Entropy of a four-state model with exclusions up to second neighbours on the square lattice

Each site of the infinite square lattice is in one of the states a, b, c, d. Nearest neighbours may not form the pair cd, and diagonal neighbours must form one of the pairs ab, ad, bb, bc, in either order. All allowed configurations have weight 1. Bound κ = lim Z^(1/N), where Z sums these weights on a rectangle of N sites with free boundaries. The entropy per site is ln κ.

Bounds are rounded outwards (lower ones down, upper ones up), and the gaps between them come from the printed numbers.

Let λₙ and μₙ be the growth factors of Z per row on an open strip and on a cylinder, with rows of n sites. Building Z column by column instead uses a matrix S that is symmetric, because the weights are mirror symmetric. Rayleigh's principle for S, with half of a strip as trial vector, gives κ^(n−m) ≥ λₙ/λₘ for odd m < n, and tr Sⁿ gives κⁿ ≤ μₙ for even n (Calkin–Wilf).

Each growth factor is the top eigenvalue of a transfer matrix T. Rows equivalent under spatial symmetry form one class, as do those joined by a slash, which continue alike. Entry (i, j) sums the weights of all rows of class j that can follow one of class i. Rows that are forbidden, or that nothing can follow, are left out.

Strip of 1, on a/b, c, d: T = [2 1 1; 2 1 0; 2 0 1] has the characteristic factor x² − 3x − 2, so λ₁ = (3 + √17)/2 ≈ 3.5616.
Strip of 2, on aa, ab, ac/cc, ad, bb, bc, bd, dd: T = [0 0 0 0 1 0 2 1; 0 1 0 1 1 1 1 0; 0 0 0 0 1 0 0 0; 0 1 0 1 0 0 0 0; 1 2 3 0 1 2 0 0; 0 1 0 0 1 1 0 0; 1 1 0 0 0 0 0 0; 1 0 0 0 0 0 0 0] maps (21, 35, 14, 11, 59, 29, 13, 5) to (90, 147, 59, 46, 250, 123, 56, 21), so 46/11 ≤ λ₂ ≤ 56/13. Numerically, λ₂ ≈ 4.2302. Closing it changes nothing, so μ₂ = λ₂.
Strip of 3, on aaa, aab, aac/bac, aba, abb/abc/bbc/cbc, aca/acb/acc/bcc/cac/ccc, ada, adb, bab, bad/dad, bbb, bbd, bcb, bdb, bdd/ddd, dbd: T = [0 0 0 0 0 0 0 0 0 0 1 2 0 1 3 1; 0 0 0 0 0 0 0 0 0 0 1 2 0 0 0 1; 0 0 0 0 0 0 0 0 0 0 1 1 0 0 0 0; 0 0 0 1 7 0 1 2 0 0 1 0 0 1 0 0; 0 0 0 1 7 0 0 0 0 0 1 0 0 0 0 0; 0 0 0 0 0 0 0 0 0 0 1 0 0 0 0 0; 0 0 0 1 0 0 1 0 0 0 0 0 0 0 0 0; 0 0 0 1 0 0 0 0 0 0 0 0 0 0 0 0; 0 0 0 0 0 0 0 0 1 3 1 2 1 0 0 1; 0 0 0 0 0 0 0 0 1 3 0 0 0 0 0 0; 1 2 4 1 7 9 0 0 1 0 1 0 1 0 0 0; 1 2 2 0 0 0 0 0 1 0 0 0 0 0 0 0; 0 0 0 0 0 0 0 0 1 0 1 0 1 0 0 0; 1 0 0 1 0 0 0 0 0 0 0 0 0 0 0 0; 1 0 0 0 0 0 0 0 0 0 0 0 0 0 0 0; 1 2 0 0 0 0 0 0 1 0 0 0 0 0 0 0] maps (37, 33, 29, 202, 192, 27, 24, 22, 44, 7, 250, 22, 35, 26, 4, 16) to (348, 310, 272, 1890, 1796, 250, 226, 202, 410, 65, 2337, 205, 329, 239, 37, 147), so 202/22 ≤ λ₃ ≤ 226/24. Numerically, λ₃ ≈ 9.3515.
Cylinder of 3, on aaa, aab, aac/abc/acc/bcc/ccc, abb/bbc, bbb, bbd, bdd/ddd: T = [0 0 0 0 1 3 4; 0 0 0 0 1 1 0; 0 0 0 0 1 0 0; 0 0 0 2 1 0 0; 1 3 16 6 1 0 0; 1 1 0 0 0 0 0; 1 0 0 0 0 0 0] maps (60, 47, 44, 66, 263, 18, 10) to (357, 281, 263, 395, 1564, 107, 60), so 107/18 ≤ μ₃ ≤ 60/10. Numerically, μ₃ ≈ 5.9626.
Cylinder of 4, on aaaa, aaab, aaac/abac, aabb/aabc/aacc/abbc/abcc/acac/acbc/accc/bbcc/bccc/cccc, abab, abad/adad, abbb/abcb/bbbc/bcbc, abbd/adbd, bbbb, bbbd, bbdd/bddd/dddd, bdbd: T = [0 0 0 0 0 0 0 0 1 4 9 2; 0 0 0 0 0 0 0 0 1 2 0 1; 0 0 0 0 0 0 0 0 1 1 0 0; 0 0 0 0 0 0 0 0 1 0 0 0; 0 0 0 0 1 3 7 6 1 2 0 1; 0 0 0 0 1 3 0 0 0 0 0 0; 0 0 0 0 1 0 7 0 1 0 0 0; 0 0 0 0 1 0 0 0 0 0 0 0; 1 4 8 51 2 0 14 0 1 0 0 0; 1 2 2 0 1 0 0 0 0 0 0 0; 1 0 0 0 0 0 0 0 0 0 0 0; 1 2 0 0 1 0 0 0 0 0 0 0] maps (23, 18, 16, 15, 59, 7, 51, 5, 173, 13, 2, 10) to (263, 209, 186, 173, 676, 80, 589, 59, 1993, 150, 23, 118), so 80/7 ≤ μ₄ ≤ 118/10. Numerically, μ₄ ≈ 11.533.

Each eigenvalue lies between a Rayleigh quotient and the largest ratio (Tv)ᵢ/vᵢ of a positive vector (Collatz–Wielandt), and what follows uses those enclosures unrounded, or the exact values. The table takes the best m, and gives the least gap so far in ln κ over the entropy, Δ ≈ 0.59 per site.
n | m | κ ≥ | κ ≤ | gap/Δ | time
2 | 1 | 1.1877 | 2.0568 | 93% | <0.01 s
3 | 1 | 1.6203 | – | 40% | <0.01 s
4 | 1 | 1.5967 | 1.8429 | 22% | <0.01 s
5 | 3 | 1.7770 | – | 6.2% | <0.01 s
6 | 3 | 1.7298 | 1.8125 | 3.4% | 0.03 s
7 | 5 | 1.7846 | – | 2.6% | 0.04 s
8 | 3 | 1.7633 | 1.8040 | 1.8% | 2 s
9 | 7 | 1.7891 | – | 1.4% | 2 s

Parity matters here: λ₃/λ₂ = 2.211 exceeds κ. The trial vector may also weight the states a, b, c, d along each side of the strip: (1, 2, 1, 0) lifts √(λ₃/λ₁) from 1.6203 to 1.7771, and (3, 6, 2, 1) lifts √(λ₅/λ₃) from 1.7770 to 1.7965.

Altogether 1.7965 ≤ κ ≤ 1.8040, so 0.5858 ≤ ln κ ≤ 0.5901. With activities exp(∓0.2) for state a, μ₈ gives κ ≤ 1.7533 and κ ≤ 1.8655. By convexity, with κ ≥ 1.7965, its share ρ of the sites obeys 0.121 ≤ ρ ≤ 0.189.